The saturation field of the spin-1 XXZ comb with biquadratic exchange

Each cell n ∈ ℤ has spins aₙ and bₙ of length 1 (ħ = 1), and

H = H₀ − h Sᶻ_total, with H₀ = Σₙ [aˣₙaˣₙ₊₁ + aʸₙaʸₙ₊₁ − 0.5 [aᶻₙaᶻₙ₊₁ + (aₙ·aₙ₊₁)²] − (aˣₙbˣₙ + aʸₙbʸₙ) + 0.5 aᶻₙbᶻₙ].

Bracket h_sat, the least h at which the polarized state is a ground state.

Bounds and percentage ranges are rounded outwards (lower ends down, upper ends up), but values after ≈ are rounded to the nearest. Excesses come from the printed numbers.

The polarized state has ⟨H₀⟩ = −2 × 0.5 × 1 + 0.5 × 1 = −0.5 per cell. A magnon (one spin lowered by a step) of momentum k costs an eigenvalue of h + T, where the Hermitian matrix T has

T_aa = 0.5 + 2 cos k, T_bb = −0.5, T_ab = −1.

With u = cos k, det(h + T) = h² + 2uh − u − 1.25. This is h² + 2h − 2.25 at k = 0 and h² − 2h − 0.25 at k = π. Over all k, the largest root in h occurs at k = π. Below it a magnon lowers the energy, so h_sat ≥ h₁ = (2 + √5)/2 ≈ 2.11803.

N magnons that change H₀ by E prove h_sat ≥ −E/N. A site named twice is lowered twice. On Bloch sums of the magnon pairs a₁a₁, a₁a₂, a₁a₃ and b₁a₂ with momentum 0, H₀ changes by [[−1, 3, 0, 0], [3, 0, 2, −1], [0, 2, 1, 0], [0, −1, 0, 0]], with lowest level at most −4.0225, so h_sat ≥ 2.0112, not yet above h₁. Each row below limits the span from the first magnon to the last, in sites ordered a₁, b₁, a₂, …, which cramps the larger N.

N | greatest span | states | momentum | mean span | h_sat ≥ | above h₁?
2 | 48 | 98 | 0 | 2.2 | 2.3315 | yes
3 | 24 | 648 | π | 6.9 | 2.3160 | yes
4 | 12 | 860 | 0 | 7.5 | 2.2892 | yes
5 | 8 | 756 | π | 6.5 | 1.9750 | no
6 | 6 | 432 | 0 | 5.2 | 1.4571 | no

The two magnons favour a₁a₂ (32%), a₁a₁ (27%) and a₁a₃ (10%), with the rest spread over other configurations. A matrix-product state of bond dimension 16 has ⟨H₀⟩ ≤ −1.76188 and ⟨Sᶻ⟩ ≥ 1.46842 per cell, which gives h_sat ≥ (−0.5 + 1.76188)/(2 − 1.46842) ≥ 2.3738.

From above, H is the sum of the translates of

K = aˣ₁aˣ₂ + aʸ₁aʸ₂ − (1/2) [aᶻ₁aᶻ₂ + (a₁·a₂)²] − (aˣ₁bˣ₁ + aʸ₁bʸ₁) + (1/2) aᶻ₁bᶻ₁ − h[(1/2) (aᶻ₁ + aᶻ₂) + bᶻ₁],

whose polarized state lies below all its states with 1, 2, 3 and 4 magnons beyond h ≈ 2.312, 2.915, 1.729 and 1.103 respectively (no larger number needs more than the highest of these), so h_sat ≤ 2.915. Longer runs of sites, and added terms that cancel between translates, give these upper bounds:

best cluster tried of each length | equal shares | best terms added | excess over 2.3738 | time
a₁b₁a₂ | 2.915 | 2.852 | 20% | 0.07 s
a₁…b₂ | 2.833 | 2.833 | 19% | 0.09 s
a₁…a₃ | 2.842 | 2.572 | 8.3% | 0.2 s
a₁…b₃ | 2.681 | 2.553 | 7.5% | 1 s

So 2.3738 ≤ h_sat ≤ 2.553, which exceeds h₁ by 12.0 to 20.6%. The lower bound comes from the matrix-product state, and the upper from the row a₁…b₃, by separate certificates that are not printed.

With coupling g on (aₙ·aₙ₊₁)², and 2, 3 and 4 magnons kept within spans of only 32, 16 and 10 sites, which can understate or hide their binding:

g | h₁ | reached at | from 2 to 4 magnons | best upper bound on a₁…b₃
−0.25 | (2 + √5)/2 ≈ 2.1180 | k = π | 2.1241 (N = 2) | 2.1830
−0.75 | (2 + √5)/2 ≈ 2.1180 | k = π | 2.7341 (N = 2) | 3.0128
−1 | (2 + √5)/2 ≈ 2.1180 | k = π | 3.2356 (N = 2) | 3.5282
−1.5 | (2 + √5)/2 ≈ 2.1180 | k = π | 4.3586 (N = 2) | 4.6458
−2 | (2 + √5)/2 ≈ 2.1180 | k = π | 5.5445 (N = 2) | 5.8199